Weighted clusters for the spin-1 bilinear-biquadratic model on the pendant-spin kagome lattice, J = (1, 1), b = −2

Spins 1 sit on the infinite kagome lattice with one extra site hanging from every site. Its 2D cell has six sites (A1 to A3, B1 to B3), and A2(0,1) is A2 shifted by (0,1) cells. Each cell's nine bonds form two symmetry classes:
class 1, J₁ = 1: A1–A2, A1–A2(0,1), A1–A3, A1–A3(−1,1), A2–A3, A2–A3(−1,0) (making a connected net)
class 2, J₂ = 1: A1–B1, A2–B3, A3–B2 (to the pendant sites, making dimers)
H = Σ J [Sᵢ·Sⱼ + b (Sᵢ·Sⱼ)²] counts each bond once, with b = −2 and ħ = 1. Bound the ground-state energy per site, e.

Bounds are rounded outwards (lower ones down, upper ones up). Unless stated otherwise, gaps and percentages come from the printed numbers.

Let c₁, c₂ be the means of ⟨S·S⟩ over each class and q₁, q₂ those of ⟨(S·S)²⟩ over each class. Then e = c₁ + 0.5 c₂ − 2q₁ − q₂. One bond has S·S = −2, −1, 1 at total spin 0, 1, 2, with levels −10, −3, −1. Term by term, e ≥ −(3/2) × 10 = −15.0000.

Any state bounds e from above. These repeat a unit along the given cell vectors, perhaps with commuting or disjoint gates on top, so that interval arithmetic can evaluate them on the infinite lattice.
optimized unit | repeated by | e ≤
six unentangled spins | (1,0) (0,1) | −6.3081
one 10-site and one 8-site cluster | (1,0) (1,−3) | −8.0016
one 10-site and one 8-site cluster joined by three 3-site gates | (1,0) (1,−3) | −8.0255

For Anderson's cluster bound, spread one cell's total couplings, 6 for c₁, 3 for c₂, −12 for q₁ and −6 for q₂, over the matching terms in a cluster, to make an operator W. Averaged over its symmetry copies, ⟨W⟩ = 6e in the ground state, so e ≥ λ/6 for its lowest eigenvalue λ. The weights can be tuned, and other terms added with weights that cancel over equivalent places, since neither changes that average. These are six of 31 clusters tried with tuned weights, each the best trade-off of bound and simplicity in its size range, except III, picked as a weaker contrast:
I, a class-1 triangle with one of its nine neighbours: A1, A2, A3, B3
II, A1 with four of its five neighbours: A1, A2, A3, A2(0,1), B1
III, a class-1 triangle with three of its nine neighbours: A1, A2, A3, B1, B2, B3
IV, A1 with its five neighbours and one further site: A1, A2, A3, A2(0,1), A3(−1,1), B1, B2(−1,1)
V, a class-1 triangle with five of its nine neighbours: A1, A2, A3, B3, A1(0,−1), A3(−1,0), B1, B2
VI, a class-1 bond with its seven neighbours and one further site: A1, A2, A3, B2, A3(−1,0), A3(−1,1), A1(0,−1), A2(0,1), B1, B3

The table has certified lower bounds on e, with the number of free weights in brackets. The gap is from a row's best bound to the best trial state's energy, relative to 4.0255, that state's depth below the infinite-temperature energy −4.
cluster | sites | bonds by class | equal weights | tuned weights | added pair terms | added four-site terms | gap | seconds
I | 4 | 3+1 | −10.3118 | −9.0504 (2) | none free | none free | 25% | 0.1
II | 5 | 4+1 | −9.7948 | −8.6550 (6) | −8.6183 (10) | −8.6178 (13) | 15% | 0.2
III | 6 | 3+3 | −8.9342 | none free | none free | none free | 23% | <0.1
IV | 7 | 6+2 | −9.3387 | −8.4044 (12) | −8.3845 (26) | −8.3812 (62) | 8.8% | 3
V | 8 | 6+3 | −9.3182 | −8.3870 (8) | −8.3690 (16) | −8.3609 (41) | 8.3% | 10
VI | 10 | 9+3 | −9.5518 | −8.3569 (10) | −8.3418 (28) | not run | 7.9% | 37
On VI, tuned weights close 78% of the gap from −9.5518 and added pair terms 0.99%. The 5 sites of II beat the 6 of III by 0.3164.

Number the sites of V from 1 to 8. Each row's terms share its weight evenly.
for | terms | equal weight | mean in a ground state of that W | tuned weight
c₁ | 1–2, 2–3 | 2 | −0.337 | 1.78
c₁ | 1–3 | 1 | −0.390 | 1.58
c₁ | 2–5, 2–6 | 2 | −0.096 | 1.46
c₁ | 5–6 | 1 | −1.804 | 1.18
c₂ | 1–7, 3–8 | 2 | −1.840 | −0.22
c₂ | 2–4 | 1 | −1.664 | 3.22
q₁ | 1–2, 2–3 | −4 | 1.759 | −6.7
q₁ | 1–3 | −2 | 1.805 | 0.43
q₁ | 2–5, 2–6 | −4 | 1.777 | −6.4
q₁ | 5–6 | −2 | 3.804 | 0.67
q₂ | 1–7, 3–8 | −4 | 3.746 | −1.01
q₂ | 2–4 | −2 | 3.580 | −4.99
Equal weights let q₁ be 1.759 on 1–2 but 3.804 on the equivalent 5–6. Tuning gives these two terms the weights −3.4 and 0.67, and both means become 1.887 in a mixture of the tuned W's lowest states. For total Sᶻ = 0, 1, 2, 3, 4, W's lowest levels are −50.3266, −50.3193, −50.3193, −49.6670, −49.6670, and no other sector goes below the least of them. With these rounded weights, interval Cholesky factorization proves W ≥ −50.3267, so e ≥ −8.3878. The table's −8.3870 comes from a separate certificate, with the weights tuned to seven decimals.

That optimum still tells apart operators that the lattice makes equivalent. Added terms equalize the sets (a), (b) and (c) in turn, each the best of up to four tried, using seven of the eight further free weights.
set | added terms | mean just before its turn | weight
(a) | (S·S)² on 1–4, 3–4 | 1.444 | 3.46
(a) | (S·S)² on 1–8, 3–7 | 1.411 | −3.95
(a) | (S·S)² on 2–7, 2–8 | 1.399 | −1.5
(a) | (S·S)² on 4–5, 4–6 | 1.451 | 1.99
(b) | S·S on 1–4, 3–4 | 0.318 | 4.11
(b) | S·S on 1–8, 3–7 | 0.276 | −4.74
(b) | S·S on 2–7, 2–8 | 0.320 | −1.04
(b) | S·S on 4–5, 4–6 | 0.321 | 1.67
(c) | (S·S)² on 4–7, 4–8 | 1.865 | −0.68
(c) | (S·S)² on 7–8 | 1.902 | 0.68
The twelve earlier weights are now 3.8, −0.03, 1.25, 0.98, 0.88, 2.12, −5.85, 0.48, −7.14, 0.51, −0.42, −5.58. With this rounding, W ≥ −50.2204, so e ≥ −8.3701, a gain of 0.0177. With unrounded weights, the three steps bring 30%, 57% and 13% of the gain. The table's −8.3690 comes from a separate certificate, with all 16 free weights tuned to seven decimals.

The best lower bound is the table's entry for VI with added pair terms, whose certificate isn't printed. So −8.3418 ≤ e ≤ −8.0255, which is 1.7174 to 2.0337 below the unentangled state's −6.3081.
uncertified mean | optimum of cluster VI | best trial state | difference × coefficient in e
c₁ | −0.3932 | −0.2212 | 0.1720
c₂ | −1.6220 | −1.8244 | −0.1012
q₁ | 1.8537 | 1.5912 | 0.5250
q₂ | 3.4301 | 3.7097 | −0.2796
The last column adds up to 0.3162, which differs from cluster VI's gap of 0.3163 owing to rounding.

Retuning cluster V, without added terms, at other values of b gives these bounds, beside its uncertified means:
b | e ≥ | c₁ | c₂ | q₁ | q₂
−3.5 | −13.7998 | −0.39 | −1.47 | 1.96 | 3.32
−3 | −11.9902 | −0.39 | −1.50 | 1.94 | 3.35
−2.5 | −10.1852 | −0.40 | −1.55 | 1.92 | 3.37
−1.5 | −6.5987 | −0.43 | −1.65 | 1.85 | 3.42
−1 | −4.8271 | −0.46 | −1.70 | 1.80 | 3.43
0 | −1.4189 | −0.59 | −1.65 | 1.64 | 3.07
Used as a trial state at another b, the original ground state has energy e + (q₁ + 0.5 q₂)(b + 2), which can't be below that row's bound. Since e ≤ −8.0255, b = 0 gives q₁ + 0.5 q₂ ≥ (−1.4189 + 8.0255)/2 ≥ 3.303 and b = −3.5 gives q₁ + 0.5 q₂ ≤ (−13.7998 + 8.0255)/(−1.5) ≤ 3.850.